Order of two Bloch levels at M in a simple cubic lattice with space group P4̄3m

A particle in the infinite continuum has H = −∇² + V, with

V = −0.2 C₁ − 0.1 C₂ + 0.5 C₃ − 0.6 C₄
C₁ = cos x + cos y + cos z
C₂ = cos(x + y) + cos(x − y) + cyclic
C₃ = cos x cos y cos z
C₄ = sin x sin y sin z

Lengths are in units of a/2π and energies of (2πħ/a)²/2m, for a cube of side a. Reciprocal vectors G = (h, j, l) have integer entries, and |G|² = h² + j² + l².

At Bloch vector k = (1/2, 1/2, 0), sector A is even under (x, y, z) → (−y, −x, z) and (−x, y, −z). Sector B is even under (y, x, z), and odd under (−y, −x, z). Bound their lowest levels, E_A and E_B, and Δ = E_B − E_A. “+ cyclic” adds the two images, under x → y → z → x, of all the terms before it in its sum.

Bounds are rounded outwards (lower ones down, upper ones up), and each term in a sum's upper bound is rounded up. Percentages, and bounds on Δ for this V, come from the printed numbers.

Term by term V ≥ −(0.2×3 + 0.1×6 + 0.5×1 + 0.6×1) = −2.3, and subdividing the cell proves V ≥ v = −0.779.

Sector A has symmetrized waves of kinetic energy 0.5, 1.5, 1.5, …, of which nine are needed.

function | kinetic energy t | mean square
f₁ = cos(x/2) cos(y/2) | 0.5 | 1/4
f₂ = cos(x/2) cos(y/2) cos z | 1.5 | 1/8
f₃ = sin(x/2) sin(y/2) sin z | 1.5 | 1/8
f₄ = cos(3x/2) cos(y/2) + cos(x/2) cos(3y/2) | 2.5 | 1/2
f₅ = cos(3x/2) cos(y/2) cos z + cos(x/2) cos(3y/2) cos z | 3.5 | 1/4
f₆ = sin(3x/2) sin(y/2) sin z + sin(x/2) sin(3y/2) sin z | 3.5 | 1/4
f₇ = cos(3x/2) cos(3y/2) | 4.5 | 1/4
f₈ = cos(3x/2) cos(3y/2) cos z | 5.5 | 1/8
f₉ = sin(3x/2) sin(3y/2) sin z | 5.5 | 1/8

C₁f₁ = f₁ + f₂ + (1/2) f₄
C₂f₁ = (1/2) f₁ + 2 f₂ + (1/2) f₄ + f₅ + (1/2) f₇
C₃f₁ = (1/4) f₂ + (1/4) f₅ + (1/4) f₈
C₄f₁ = (1/4) f₃ + (1/4) f₆ + (1/4) f₉
Vf₁ = −0.25 f₁ − 0.275 f₂ − 0.15 f₃ − 0.15 f₄ + 0.025 f₅ − 0.15 f₆ − 0.05 f₇ + 0.125 f₈ − 0.15 f₉

So f₁ has energy θ = 0.5 − 0.25 = 0.25, and squared couplings (after normalization) w₂ = 0.275²/2 = 0.0378125, w₃ = 0.15²/2 = 0.01125, w₄ = 0.15²×2 = 0.045, w₅ = 0.025² = 0.000625, w₆ = 0.15² = 0.0225, w₇ = 0.05² = 0.0025, w₈ = 0.125²/2 = 0.0078125 and w₉ = 0.15²/2 = 0.01125. Orthogonal to f₁, H ≥ t + v ≥ 1.5 − 0.779 = 0.721. By the Schur complement, any E below 0.721 with Σ w/(t + v − E) ≤ θ − E is a lower bound. At E = 0.12 the sum is 0.0490625/0.601 + 0.045/1.601 + 0.023125/2.601 + 0.0025/3.601 + 0.0190625/4.601 ≤ 0.082 + 0.029 + 0.009 + 0.001 + 0.005 = 0.126, and θ − E = 0.13, so E_A ≥ 0.12. Temple's inequality, with variance Σw = 0.13875 and the second level at least 0.721, gives 0.25 − 0.13875/0.471 ≥ −0.05. V averages −0.25 in f₂, so f₁ + u f₂ has energy (0.25 − 0.275 u + 0.625 u²)/(1 + 0.5 u²), and u = 0.27 gives E_A ≤ 0.22.

Sector B starts at t = 0.5, 1.5, 1.5, …, of which eleven are needed.

function | t | mean square
g₁ = sin(x/2 + y/2) | 0.5 | 1/2
g₂ = sin(x/2 + y/2) sin z | 1.5 | 1/4
g₃ = sin(x/2 + y/2) cos z | 1.5 | 1/4
g₄ = sin(3x/2 + y/2) + sin(x/2 + 3y/2) | 2.5 | 1
g₅ = sin(3x/2 − y/2) − sin(x/2 − 3y/2) | 2.5 | 1
g₆ = sin(3x/2 + y/2) cos z + sin(x/2 + 3y/2) cos z | 3.5 | 1/2
g₇ = sin(3x/2 − y/2) sin z − sin(x/2 − 3y/2) sin z | 3.5 | 1/2
g₈ = sin(3x/2 − y/2) cos z − sin(x/2 − 3y/2) cos z | 3.5 | 1/2
g₉ = sin(3x/2 + 3y/2) | 4.5 | 1/2
g₁₀ = sin(3x/2 + 3y/2) sin z | 5.5 | 1/4
g₁₁ = sin(3x/2 + 3y/2) cos z | 5.5 | 1/4

C₁g₁ = g₃ + (1/2) g₄
C₂g₁ = −(1/2) g₁ + (1/2) g₅ + g₆ + (1/2) g₉
C₃g₁ = −(1/4) g₃ + (1/4) g₈ + (1/4) g₁₁
C₄g₁ = (1/4) g₂ + (1/4) g₇ − (1/4) g₁₀
Vg₁ = 0.05 g₁ − 0.15 g₂ − 0.325 g₃ − 0.1 g₄ − 0.05 g₅ − 0.1 g₆ − 0.15 g₇ + 0.125 g₈ − 0.05 g₉ + 0.15 g₁₀ + 0.125 g₁₁

Here θ = 0.5 + 0.05 = 0.55, and w₂ = 0.15²/2 = 0.01125, w₃ = 0.325²/2 = 0.0528125, w₄ = 0.1²×2 = 0.02, w₅ = 0.05²×2 = 0.005, w₆ = 0.1² = 0.01, w₇ = 0.15² = 0.0225, w₈ = 0.125² = 0.015625, w₉ = 0.05² = 0.0025, w₁₀ = 0.15²/2 = 0.01125 and w₁₁ = 0.125²/2 = 0.0078125. E must stay below 1.5 − 0.779 = 0.721. At E = 0.33 the sum is 0.0640625/0.391 + 0.025/1.391 + 0.048125/2.391 + 0.0025/3.391 + 0.0190625/4.391 ≤ 0.164 + 0.018 + 0.021 + 0.001 + 0.005 = 0.209, and θ − E = 0.22, so E_B ≥ 0.33. Temple's inequality, with variance Σw = 0.15875, gives 0.55 − 0.15875/0.171 ≥ −0.38. V averages 0.05 in g₃, so g₁ + u g₃ has energy (0.55 − 0.325 u + 0.775 u²)/(1 + 0.5 u²), and u = 0.31 gives E_B ≤ 0.50.

So far 0.11 ≤ Δ ≤ 0.38, which already puts A lower. Now let P project on a sector's n functions of least kinetic energy, listed above or not. Ritz's upper bound ignores the rest. Schur's lower bound keeps the couplings to them, but lowers V to −0.779 among them. Aronszajn's lowers W = V + 0.779 ≥ 0 to WP(PWP)⁻¹PW, and also bounds the second level, which Temple's inequality needs.

sector | n | Ritz (upper) | Schur | Aronszajn | Temple | (upper − best lower)/splitting | time
A | 1 | 0.25 | 0.12 | 0.14 | −0.05 | 40% | 5 ms
A | 3 | 0.206 | 0.168 | 0.171 | 0.126 | 13% | 5 ms
A | 9 | 0.1818 | 0.1777 | 0.1778 | 0.1641 | 1.4% | 5 ms
A | 23 | 0.178269 | 0.178256 | 0.178256 | 0.178151 | 0.0047% | 6 ms
A | 55 | 0.17825750 | 0.17825747 | 0.17825747 | 0.17825728 | 1.1×10⁻⁵% | 10 ms
B | 1 | 0.55 | 0.33 | 0.37 | −0.38 | 65% | 5 ms
B | 3 | 0.490 | 0.440 | 0.443 | 0.382 | 17% | 4 ms
B | 9 | 0.4583 | 0.4538 | 0.4538 | 0.4398 | 1.6% | 5 ms
B | 20 | 0.45468 | 0.45450 | 0.45450 | 0.45337 | 0.065% | 6 ms
B | 49 | 0.45451853 | 0.45451753 | 0.45451754 | 0.45450534 | 0.00036% | 10 ms

Hence 0.27626004 ≤ Δ ≤ 0.27626106, and A is lower. Among all the levels at this k (uncertified), E_A is band 1 and E_B is shared by bands 2 and 3.

First-order perturbation theory gives Δ = 0.3. Second order gives 0.25 − 0.0490625/1 − 0.045/2 − 0.023125/3 − 0.0025/4 − 0.0190625/5 ≈ 0.16629 for A, which is provably too low, by about 4.3% of |Δ|. For B it gives 0.55 − 0.0640625/1 − 0.025/2 − 0.048125/3 − 0.0025/4 − 0.0190625/5 ≈ 0.45296, which is provably too low, by about 0.56% of |Δ|.

With λV in place of V, the two unrounded second-order sums predict Δ ≈ 0.3 λ − 0.01333 λ².

λ | predicted | certified Δ
−1 | −0.313 | [−0.296, −0.295]
0.25 | 0.0742 | [0.0739, 0.0740]
0.5 | 0.147 | [0.145, 0.146]
1 | 0.287 | [0.276, 0.277]
2 | 0.547 | [0.493, 0.494]
4 | 0.987 | [0.801, 0.802]